A particle in a polyiamond of 25 triangles

▼A ▲B ▼C ▲D ·· ▲E ··
▲F ▼G ▲H ▼I ▲J ▼K ▲L
▼M ▲N ▼O ▲P ▼Q ▲R ▼S
▲T ▼U ▲V ▼W ▲X ▼Y ··

These equilateral triangles of side 1 are joined along their common edges. Bound the lowest eigenvalue λ₁ of the continuum −∇² with hard walls. How fast do the bounds converge?

Bounds are rounded outwards (lower ones down, upper ones up), and the tabulated levels μ are rounded down. Gaps and errors come from the printed numbers.

The area is 25√3/4, so Faber–Krahn gives λ₁ ≥ 1.678. Along the three lattice directions, chord lengths ℓ are at most (4, 4, 4) in H, I, J, O, P and Q; (4, 4, 3) in G, N, R and W; (4, 3, 3) in F, M, U, V, X and Y. Each chord costs at least π²/ℓ², |∇ψ|² is 2/3 of the three squared derivatives' sum, and no triangle, listed or not, has a smaller Σ1/ℓ² than the first, so λ₁ ≥ (2π²/3)(1/16 + 1/16 + 1/16) ≥ 1.233.

Crouzeix–Raviart functions are linear on each triangle and match only at edge midpoints. Their lowest level μ obeys μu = 16u − 4s, where s sums u over the other edges of an edge's two triangles. By Collatz–Wielandt, the largest s/u for any positive u on the 30 inner edges bounds μ from below:

edge | u | s | s/u ≤
AB | 19 | 24 + 43 = 67 | 3.527
BC | 24 | 19 + 43 + 22 = 84 | 3.500
BG | 43 | 19 + 24 + 39 + 71 = 153 | 3.559
CD | 22 | 24 + 51 = 75 | 3.410
DI | 51 | 22 + 81 + 77 = 180 | 3.530
EK | 25 | 60 + 29 = 89 | 3.560
FG | 39 | 43 + 23 + 71 = 137 | 3.513
FM | 23 | 39 + 42 = 81 | 3.522
GH | 71 | 43 + 39 + 81 + 90 = 253 | 3.564
HI | 81 | 51 + 71 + 90 + 77 = 289 | 3.568
HO | 90 | 71 + 81 + 77 + 92 = 321 | 3.567
IJ | 77 | 51 + 81 + 60 + 82 = 274 | 3.559
JK | 60 | 25 + 77 + 82 + 29 = 213 | 3.550
JQ | 82 | 77 + 60 + 88 + 67 = 292 | 3.561
KL | 29 | 25 + 60 + 18 = 103 | 3.552
LS | 18 | 29 + 34 = 63 | 3.500
MN | 42 | 23 + 77 + 49 = 149 | 3.548
NO | 77 | 90 + 42 + 49 + 92 = 273 | 3.546
NU | 49 | 42 + 77 + 23 + 32 = 174 | 3.552
OP | 92 | 90 + 77 + 88 + 73 = 328 | 3.566
PQ | 88 | 82 + 92 + 73 + 67 = 314 | 3.569
PW | 73 | 92 + 88 + 41 + 38 = 259 | 3.548
QR | 67 | 82 + 88 + 34 + 35 = 239 | 3.568
RS | 34 | 18 + 67 + 35 = 120 | 3.530
RY | 35 | 67 + 34 + 21 = 122 | 3.486
TU | 23 | 49 + 32 = 81 | 3.522
UV | 32 | 49 + 23 + 41 = 113 | 3.532
VW | 41 | 73 + 32 + 38 = 143 | 3.488
WX | 38 | 73 + 41 + 21 = 135 | 3.553
XY | 21 | 35 + 38 = 73 | 3.477

So μ ≥ 16 − 4×157/44 = 19/11, from PQ. Liu's bound 1/λ₁ ≤ 1/μ + (0.1893h)² allows for what such functions miss on triangles of side h. With h = 1 it gives λ₁ ≥ 1.626. From above, take a continuous piecewise linear ψ with these values on the lattice with h = 1/2, where dots lie on the wall:

 ·   ·   ·   ·   ·       ·
   ·   2   5   5   ·   ·   ·
     ·   8  11   9   ·   3   ·
   ·   8  14  16  13   9   5   ·
 ·   6  14  19  20  16  11   4   ·
   ·   9  16  20  19  14   7   ·
     ·   9  15  16  13   8   ·
   ·   3   7   9   8   6   ·
 ·   ·   ·   ·   ·   ·   ·

With Σψ² = 4883 and Σψψ′ = 12822 over neighbouring pairs, λ₁ ≤ 32(14649 − 12822)/(14649 + 12822) ≤ 2.129. On finer meshes, the same two methods give:

h | edges | μ | lower | upper | gap/upper | time
1/2 | 135 | 1.90937 | 1.8772 | 2.1177 | 11% | 8 ms
1/4 | 570 | 1.95849 | 1.94993 | 2.03194 | 4.0% | 20 ms
1/8 | 2340 | 1.977408 | 1.97522 | 2.00468 | 1.5% | 40 ms
1/16 | 9480 | 1.984758 | 1.98420 | 1.99533 | 0.56% | 0.4 s (also bounding λ₂ to λ₅)

Given λ₂ ≥ 4.43 from the last mesh, Lehmann–Goerisch with 1749 quartic functions narrows this to 1.989693 ≤ λ₁ ≤ 1.989735.

Against λ₁ ≈ 1.98971, halving h divides the lower bound's error by 2.83, 2.75 and 2.63 in turn, and the upper bound's by 3.03, 2.82 and 2.66. The widest corner is 300°, where ψ grows as r^(3/5), so the factor should tend to 2^(6/5) = 2.30 rather than 4.